OHe⁹⁺ at a bond length of 0.8, 4fπ state: a lower bound for an excited state, by cutting at its nodes

An electron moves around two fixed nuclei on the z axis: A, of charge 8, at z = −0.4, and B, of charge 2, at z = 0.4. Its distances are a from A and b from B. In atomic units, without the constant Coulomb energy between A and B,
  H = −∇²/2 + V, with V = −8/a − 2/b.
Use the prolate spheroidal coordinates λ = 5(a + b)/4 and μ = 5(a − b)/4, and let p = λ² − μ², so that λ ≥ 1, −1 ≤ μ ≤ 1 and V = 15μ/p − 25λ/p. The eigenfunctions with angular momentum 1 about the axis can be taken to be (x + iy) times a function of λ times a function of μ. E is the energy of the one with no nodes in λ and two nodes in μ, named here by its united-atom limit. Numerically, E ≈ −3.19776 (computed). The task is to prove E ≥ −3.2 without a basis set.

With the factor x + iy taken out, 0.32p(H + 3.2) acts as the sum of
  L = −(λ² − 1)∂²/∂λ² − 4λ∂/∂λ + 1.024λ² − 8λ and
  M = −(1 − μ²)∂²/∂μ² + 4μ∂/∂μ + 4.8μ − 1.024μ².
Let F be L's eigenvalue with no nodes, and G be M's with two nodes. If −3.2 is replaced by a higher energy, F + G falls, because p > 0, and it vanishes at E. So the claim is that F + G ≥ 0. Numerically F ≈ −9.70603 and G ≈ 9.71539, so the two lower bounds can afford to lose 0.00936 between them.

To bound an eigenvalue with n nodes, cut the range at any n points. Vanishing there is n conditions, so by the min–max principle the eigenvalue is at least the lowest of the pieces' own lowest eigenvalues, for functions that vanish at the cuts. Nothing is lost if the cuts are at the true nodes. By Barta's inequality, a piece's lowest eigenvalue is at least the infimum of w = Lφ/φ, or Mφ/φ, for any smooth φ that is positive inside it. Take φ to be exp(−S) times a factor that vanishes at the cuts, with separate coefficients in S on each piece. Each round works on one variable, and first tries moving its cuts, if any are free to move. If there are none, or that wins back too little of the loss, it adds a term instead. The terms to try are drawn at random from a short list, with some constants sized from the computed mean of λ. They are judged by the total over the pieces, since moving the cuts can share out a gain. Optimized values are only computed. The losses come from the printed numbers, as does the final percentage, which is rounded up.

λ needs no cut.
On λ ≥ 1, with φ = exp(−αλ),
  w = −α²(λ² − 1) + (4α − 8)λ + 1.024λ².
The best choice is α ≈ 0.537, for which inf w ≈ −11.35.

First cut μ at the nodes of the united atom's spherical harmonic, μ = −0.45 and 0.45. With only μ in S, some piece has no bound (computed), so include μ² too.
On −1 ≤ μ ≤ −0.45, with φ = (−0.45 − μ) exp(−αμ − βμ²),
  w = 2β(1 − μ²) + (4.8 − 4α)μ − (8β + 1.024)μ² − 2α(1 − μ²)/(−0.45 − μ) − 4μ/(−0.45 − μ) − 4βμ(1 − μ²)/(−0.45 − μ) − (1 − μ²)(α + 2βμ)².
The best choice is α ≈ 1.16 and β ≈ 0.073, for which inf w ≈ 5.5.
On −0.45 ≤ μ ≤ 0.45, with φ = (0.45 + μ)(0.45 − μ) exp(−αμ − βμ²),
  w = 2β(1 − μ²) + (4.8 − 4α)μ − (8β + 1.024)μ² − (10μ² − 2)/((0.45 + μ)(0.45 − μ)) − 4αμ(1 − μ²)/((0.45 + μ)(0.45 − μ)) − 8βμ²(1 − μ²)/((0.45 + μ)(0.45 − μ)) − (1 − μ²)(α + 2βμ)².
The best choice is α ≈ 0.140 and β ≈ −0.175, for which inf w ≈ 9.4.
On 0.45 ≤ μ ≤ 1, with φ = (μ − 0.45) exp(−αμ − βμ²),
  w = 2β(1 − μ²) + (4.8 − 4α)μ − (8β + 1.024)μ² + 2α(1 − μ²)/(μ − 0.45) + 4μ/(μ − 0.45) + 4βμ(1 − μ²)/(μ − 0.45) − (1 − μ²)(α + 2βμ)².
The best choice is α ≈ −1.29 and β ≈ 0.378, for which inf w ≈ 13.2.

Round 1. The bounds lose 1.6 on F and 4.2 on G, so work on G. The lowest piece is −1 ≤ μ ≤ −0.45. A piece's level rises as it shrinks, so adjust the cuts numerically, towards equal bounds. Rounded, the new cuts are at μ = −0.5887 and 0.2728, and inf w on the pieces is 9.668, 9.666 and 9.668.

Round 2. The bounds lose 1.6 on F and 0.049 on G, so work on F. The best S is about 0.537λ, for which w is −5.7, −8.8, −11.3, 4.4 and 129.2 at λ = 1.2, 2.1, 4, 8.6 and 17.8. Try another term in S:
  term | inf w
  λ³ | not tried, as it would send w to −∞ for large λ
  1/(1 + λ) | −9.924
  λ² | not tried, as it would send w to −∞ for large λ
Keep 1/(1 + λ), so that S = αλ + β/(1 + λ).

Round 3. The bounds lose 0.22 on F and 0.049 on G, so work on F. The best S is about 0.774λ + 5.96/(1 + λ), for which w is −9.92, −9.71, −9.92, −4.39 and 55.46 at λ = 1.2, 2.1, 4, 8.6 and 17.8. Try another term in S:
  term | inf w
  ln(5 + λ) | −9.7319
  ln(λ) | −9.7610
  ln(1 + λ) | −9.7219
  λ² | not tried, as it would send w to −∞ for large λ
  λ³ | not tried, as it would send w to −∞ for large λ
Keep ln(1 + λ), so that S = αλ + β/(1 + λ) + γ ln(1 + λ).

Round 4. The bounds lose 0.016 on F and 0.049 on G, so work on G. An attempt to move the cuts gains little. The piece whose bound is furthest below its own computed level is 0.2728 ≤ μ ≤ 1, where the best S is about −0.5178μ + 0.21μ², for which w is 16.611, 9.881, 9.672, 9.727 and 9.709 at μ = 0.31, 0.47, 0.64, 0.8 and 0.94. Try another term in S:
  term | inf w on each piece
  μ⁴ | 9.702, 9.668, 9.732
  1/(2 + μ) | 9.700, 9.670, 9.743
  1/(2 − μ) | 9.704, 9.672, 9.726
  μ³ | 9.703, 9.671, 9.737
Keep 1/(2 + μ), which has the highest total, so that S = αμ + βμ² + γ/(2 + μ).

Round 5. The bounds lose 0.016 on F and 0.045 on G, so work on G. The lowest piece is −0.5887 ≤ μ ≤ 0.2728. A piece's level rises as it shrinks, so adjust the cuts numerically, towards equal bounds. Rounded, the new cuts are at μ = −0.589 and 0.2708, and inf w on the pieces is 9.7120, 9.7116 and 9.7119.

Round 6. The bounds lose 0.016 on F and 0.0038 on G, so work on F. The best S is about 0.98406λ + 2.83/(1 + λ) − 1.6 ln(1 + λ), for which w is −9.367, −9.714, −9.715, −9.423 and −3.531 at λ = 1.2, 2.1, 4, 8.6 and 17.8. Try another term in S:
  term | inf w
  ln(5 + λ) | −9.7164
  1/(5 + λ) | −9.7208
  λ² | not tried, as it would send w to −∞ for large λ
Keep ln(5 + λ), so that S = αλ + β/(1 + λ) + γ ln(1 + λ) + δ ln(5 + λ).

Round 7. The bounds lose 0.010 on F and 0.0038 on G, so work on F. The best S is about 1.0119λ + 3.624/(1 + λ) − 0.914 ln(1 + λ) − 1.2 ln(5 + λ), for which w is −9.442, −9.713, −9.714, −9.559 and −8.014 at λ = 1.2, 2.1, 4, 8.6 and 17.8. Try another term in S:
  term | inf w
  λ³ | not tried, as it would send w to −∞ for large λ
  λ² | not tried, as it would send w to −∞ for large λ
  1/(5 + λ) | −9.70798
Keep 1/(5 + λ), so that S = αλ + β/(1 + λ) + γ ln(1 + λ) + δ ln(5 + λ) + η/(5 + λ).

The bounds are now about −9.70798 and 9.71156, whose sum is safely positive. So it is enough to prove F ≥ −9.71 and G ≥ 9.71. On each piece, try subsets of the terms, and keep the fewest that leave room for rounding. Round their coefficients one at a time, optimizing the rest again. With these rounded coefficients, each piece's inequality is one for a polynomial on an interval, and is proved by Bernstein subdivision:
  λ ≥ 1: φ = exp(−S) with S = 0.9436λ + 8.08/(1 + λ) + 4.62 ln(1 + λ) − 4.5 ln(5 + λ) + 40/(5 + λ) gives w ≥ −9.71
  −1 ≤ μ ≤ −0.589: φ = (−0.589 − μ) exp(−S) with S = 2.3156μ + 0.63μ² − 0.4/(2 + μ) gives w ≥ 9.71
  −0.589 ≤ μ ≤ 0.2708: φ = (0.589 + μ)(0.2708 − μ) exp(−S) with S = 0.60689μ − 0.0415μ² + 0.03/(2 + μ) gives w ≥ 9.71
  0.2708 ≤ μ ≤ 1: φ = (μ − 0.2708) exp(−S) with S = 1.283μ − 0.2μ² + 9/(2 + μ) gives w ≥ 9.71
Hence F + G ≥ 0, and E ≥ −3.2, which is within 0.071% of the computed E.